Bounds without integrals for a linear rotor in an axial field

(a) A linear rotor has H = L² + V with V = 4 cos θ, in units of its rotational constant. E₀ is its lowest energy. Enclose E₀ between the extremes of local energies.
(b) As in (a), with V = 6 cos θ.
(c) As in (a), with V = 10 cos θ.

Bounds are rounded outwards (lower ones down, upper ones up). Gaps and percentages come from the rounded numbers as printed.

(a) The ground state has no node, so work among functions of θ alone. Here ∇²ψ = ψ″ + ψ′ cot θ, with weight sin θ. With c = cos θ ∈ [−1, 1], V = 4c.

The positive function φ = exp(−∫W dθ) has the local energy U = Hφ/φ = V + div W − W², where div W = W′ + W cot θ. Barta's inequality gives E₀ ≥ inf U. If φ has finite energy, its energy is an average of U, so E₀ ≤ sup U too.

With W = (bc + a) sin θ, U = b²c⁴ + 2abc³ + (a² − b² + 3b)c² + (−2ab + 2a + 4)c − a² − b, and inf U is largest near a = −1.38 and b = −0.250. For W = (−7c/30 − 41/30) sin θ,
  div W = −7c²/10 − 41c/15 + 7/30 and W² = −49c⁴/900 − 287c³/450 − 136c²/75 + 287c/450 + 1681/900
  U = 49c⁴/900 + 287c³/450 + 167c²/150 + 283c/450 − 1471/900
  U + 1681/960 = (c + 5/12)²[(c + 1)(49c/900 + 581/1080) + 1771/43200] + (1/32)(c + 7/10)² + (533/691200 − 17c/97200) ≥ 0
so E₀ ≥ −1681/960 > −1.752.

The same form can make sup U small instead. For W = (−3c/4 − 2) sin θ,
  div W = −9c²/4 − 4c + 3/4 and W² = −9c⁴/16 − 3c³ − 55c²/16 + 3c + 4
  U = 9c⁴/16 + 3c³ + 19c²/16 − 3c − 13/4
  −11/8 − U = −9c⁴/16 − 3c³ − 19c²/16 + 3c + 15/8 = (c + 5/6)²[(1 − c)(9c/16 + 21/8) + 1/64] + (c/32 + 95/2304) ≥ 0
so E₀ ≤ −11/8 = −1.375. Here φ is smooth and bounded.

So −1.752 ≤ E₀ ≤ −1.375, a gap of 16% of the zero-point energy (2.30). Numerically (uncertified) E₀ ≈ −1.7049. On the same scale the lower bound misses it by 2.0%, and the upper by 14%.

(b) With c = cos θ ∈ [−1, 1], V = 6c.

With W = (bc + a) sin θ, U = b²c⁴ + 2abc³ + (a² − b² + 3b)c² + (−2ab + 2a + 6)c − a² − b, and inf U is largest near a = −1.79 and b = −0.336. For W = (−7c/20 − 9/5) sin θ,
  div W = −21c²/20 − 18c/5 + 7/20 and W² = −49c⁴/400 − 63c³/50 − 1247c²/400 + 63c/50 + 81/25
  U = 49c⁴/400 + 63c³/50 + 827c²/400 + 57c/50 − 289/100
  U + 31/10 = (c + 1)[(c + 1/2)²(49c/400 + 22387/28800) + (1369/5760)(c + 19/74)²] ≥ 0
so E₀ ≥ −31/10 = −3.1.

The same form can make sup U small instead. For W = (−3c/2 − 3) sin θ,
  div W = −9c²/2 − 6c + 3/2 and W² = −9c⁴/4 − 9c³ − 27c²/4 + 9c + 9
  U = 9c⁴/4 + 9c³ + 9c²/4 − 9c − 15/2
  −63/25 − U = −9c⁴/4 − 9c³ − 9c²/4 + 9c + 249/50 = (c + 4/5)²[(1 − c)(9c/4 + 153/20) + 36/275] + (27/550)(c + 1/15)² ≥ 0
so E₀ ≤ −63/25 = −2.52. Here φ is smooth and bounded.

So −3.10 ≤ E₀ ≤ −2.52, a gap of 20% of the zero-point energy (2.94). Numerically (uncertified) E₀ ≈ −3.060. On the same scale the lower bound misses it by 1.4%, and the upper by 18%.

(c) With c = cos θ ∈ [−1, 1], V = 10c.

With W = (bc + a) sin θ, U = b²c⁴ + 2abc³ + (a² − b² + 3b)c² + (−2ab + 2a + 10)c − a² − b, and inf U is largest near a = −2.43 and b = −0.470. For W = (−12c/25 − 61/25) sin θ,
  div W = −36c²/25 − 122c/25 + 12/25 and W² = −144c⁴/625 − 1464c³/625 − 3577c²/625 + 1464c/625 + 3721/625
  U = 144c⁴/625 + 1464c³/625 + 2677c²/625 + 1736c/625 − 3421/625
  U + 152/25 = (c + 1)[(c + 1/2)²(144c/625 + 1511/1250) + (841/1250)(c + 39/58)²] ≥ 0
so E₀ ≥ −152/25 = −6.08.

The same form can make sup U small instead. For W = (−3c − 5) sin θ,
  div W = −9c² − 10c + 3 and W² = −9c⁴ − 30c³ − 16c² + 30c + 25
  U = 9c⁴ + 30c³ + 7c² − 30c − 22
  −41/8 − U = −9c⁴ − 30c³ − 7c² + 30c + 135/8 = (c + 5/6)²[(1 − c)(9c + 24) + 1/4] + 5/144 ≥ 0
so E₀ ≤ −41/8 < −5.12. Here φ is smooth and bounded.

So −6.08 ≤ E₀ ≤ −5.12, a gap of 24% of the zero-point energy (3.96). Numerically (uncertified) E₀ ≈ −6.045. On the same scale the lower bound misses it by 0.88%, and the upper by 23%.